Boundary terms in a cluster bound for the extended Hubbard model on the chain at n = 1/2

Spin-½ electrons move on an infinite one-dimensional lattice. The bonds are j–(j+1). Each site has two bonds.

  H = Σ_bonds [−t T_ij + V n_i n_j] + Σ_sites U d_i,

with T_ij = Σ_σ (c†_iσ c_jσ + h.c.), n_i = n_i↑ + n_i↓ and d_i = n_i↑ n_i↓. Here t = 1, V = 1 and U = 5. There are n = 1/2 electrons per site, and e is the ground-state energy per site.

Take 5 consecutive sites, numbered 1 to 5. Which equalities between the means of equivalent operators raise its lower bound on e most, once the weights of H's own terms are optimized?

Bounds are rounded outwards (lower ones down, upper ones up). Gaps and percentages come from the printed numbers.

Averaging a ground state over the lattice's symmetries keeps its energy and gives equivalent terms equal means. So if a cluster operator h has the same total coefficient, for each type of term, as one cell of H − μ Σ n_i, then e − 0.5μ = ⟨h⟩, which is at least the lowest level λ of h over all sectors of particle number and Sᶻ. Each bound has its own best μ, and a cluster's means refer to a mixture of the lowest states of h with the right density. The cluster has the bonds 12 23 34 45. Equal weights give
  h = −0.25(T_12 + T_23 + T_34 + T_45) + (d_1 + d_2 + d_3 + d_4 + d_5) + 0.25(n_1 n_2 + n_2 n_3 + n_3 n_4 + n_4 n_5) − μ[0.2(n_1 + n_2 + n_3 + n_4 + n_5)],
and e ≥ −0.67231 at μ ≈ 0.13. The largest sector has 100 states. Some of the means that should agree are (uncertified)
  d_1 0.005, d_2 0.023, d_3 0.019;
  T_12 0.921, T_23 0.809;
  n_1 n_2 0.090, n_2 n_3 0.144;
  n_1 0.493, n_2 0.513, n_3 0.488.
The optimized weights, at μ = 0.23, round to
  h = −0.37(T_12 + T_45)/2 − 0.63(T_23 + T_34)/2 + 0.64(d_1 + d_5)/2 + 2.59(d_2 + d_4)/2 + 1.77 d_3 + 0.27(n_1 n_2 + n_4 n_5)/2 + 0.73(n_2 n_3 + n_3 n_4)/2 − 0.02(n_1 + n_5)/2 − 0.1(n_2 + n_4)/2 − 0.11 n_3.
With 0, 1, 2, … electrons the lowest levels are about 0.00, −0.56, −0.762, −0.764, −0.64, −0.27, 0.27, 1.19, 2.91, 5.23, 8.54. The proved minimum gives e ≥ −0.76378 + 0.23 × 0.5 = −0.64878. A separate certificate, not shown, has less rounded coefficients, and its own minimum over all particle numbers gives −0.64794.

Upper bounds come from trial states. Uncorrelated sites, filled at random so as to minimize just the on-site terms, have energy 0.25. A Hartree–Fock state in a quadrupled cell (local spins up to 0.30, hardly any net spin, densities that differ by up to 0.29 on equivalent sites) gives e ≤ −0.52669. Matrix-product states of bond dimension 16, 40 and 100 give e ≤ −0.59365, −0.59605 and −0.59644. A gap is the distance from a lower bound to −0.59644, relative to the energy 0.25 + 0.59644 = 0.84644 gained over the uncorrelated sites.

If operators F and G are equivalent in the lattice, a multiple of F − G may be added to h, and the best one forces ⟨F⟩ = ⟨G⟩. Below, operators are averaged over the permutations generated by (1 5)(2 4). We write S_i for the spin at i, S_ij = ½ c†_i σ c_j + h.c. (σ being the Pauli matrices) and R_kij = c†_k↑ c†_k↓ (c_i↓ c_j↑ + c_j↓ c_i↑) + h.c. For the five types of operator whose means disagree most, among simple ones on up to three orbitals, imposing just the most violated relation gives
  S_1·S_23 − S_2·S_34, with mean 0.020: e ≥ −0.64710;
  S_1·S_3 − S_2·S_4, with mean 0.014: e ≥ −0.64701;
  n_3 T_24 − n_2 T_13, with mean 0.013: e ≥ −0.64769;
  T_24 − T_13, with mean 0.012: e ≥ −0.64758;
  S_1·S_34 − S_2·S_45, with mean 0.011: e ≥ −0.64680.
Each step below makes such trials and keeps the best, reoptimizing all coefficients.
step | F | G | ⟨F⟩, ⟨G⟩ before | both after | lower bound | its rise as a share of the starting gap
1 | S_1·S_34 | S_2·S_45 | −0.137, −0.148 | −0.142 | −0.64680 | 2.2%
2 | n_2 T_45 | n_1 T_34 | 0.408, 0.394 | 0.401 | −0.64608 | 1.4%
3 | n_3 T_12 | n_1 T_23 | 0.330, 0.323 | 0.328 | −0.64550 | 1.1%
4 | n_1 S_2·S_4 | n_2 S_3·S_5 | −0.014, −0.021 | −0.018 | −0.64514 | 0.7%
5 | S_1·S_23 | S_3·S_12 | −0.177, −0.187 | −0.181 | −0.64397 | 2.3%
6 | R_123 | R_234 | 0.086, 0.075 | 0.078 | −0.64360 | 0.7%
7 | T_13 | T_24 | 0.601, 0.595 | 0.600 | −0.64340 | 0.4%

At step 5 the largest mismatch, 0.011 between R_123 and R_234, would have gained 0.00038, against 0.00117 for the one kept.

Optimizing the weights of H's terms imposes 6 relations and gives −0.64794. Whole families, with P_ij = c†_i↑ c†_i↓ c_j↓ c_j↑ + h.c., X_ij = Σ_σ (c†_iσ c_jσ + h.c.) n_i,−σ and Y_ij = Σ_σ (c†_iσ c_jσ + h.c.)(n_i,−σ − n_j,−σ)², add to that:
family | more relations | lower bound | share of that gap closed
+ S_k·S_ij | 6 | −0.64487 | 6.0%
+ n_k T_ij | 6 | −0.64698 | 1.9%
+ S_i·S_j | 2 | −0.64701 | 1.8%
+ R_kij | 6 | −0.64729 | 1.3%
+ T_ij | 1 | −0.64758 | 0.7%
+ X_ij | 6 | −0.64761 | 0.6%
+ n_i n_j | 1 | −0.64777 | 0.3%
+ Y_ij | 2 | −0.64778 | 0.3%
+ n_k S_i·S_j | 6 | −0.64780 | 0.3%
+ n_k n_i n_j | 2 | −0.64781 | 0.3%
+ n_i d_j | 6 | −0.64787 | 0.1%
+ d_k T_ij | 6 | −0.64787 | 0.1%
+ the families on up to two orbitals together | 22 | −0.64338 | 8.9%
+ the families on up to three orbitals together | 60 | −0.64234 | 11%
The first eight families' largest mismatches at the optimized weights are S_1·S_23 −0.174 against S_2·S_34 −0.194; n_3 T_24 0.161 against n_2 T_13 0.148; S_1·S_3 −0.115 against S_2·S_4 −0.129; R_324 0.152 against R_213 0.146; T_24 0.613 against T_13 0.601; X_24 0.126 against X_13 0.120; n_2 n_4 0.247 against n_1 n_3 0.243; Y_24 0.236 against Y_13 0.231.
The families P_ij, d_i d_j and d_k S_i·S_j, with ten relations in all, gain next to nothing alone and have no row. The last row took 2 s from a warm start, and the seven chosen relations reach 81% of its gain over their starting point.

The gap 0.04590 of the best bound splits among the terms of H by the difference of their uncertified means:
term | coefficient per site | mean in the bound | in the best trial state | part of the gap
d_i | 5 | 0.01535 | 0.01461 | −0.0037
T_ij | −1 | 0.84716 | 0.80275 | 0.0444
n_i n_j | 1 | 0.12805 | 0.13327 | 0.0052

Result: −0.64234 ≤ e ≤ −0.59644, a gap of 5.4%. The lower bound comes from adding the families on up to three orbitals together, by a separate certificate that is not shown. The best mean-field energy found, −0.52669, is too high by 0.06975 to 0.11565.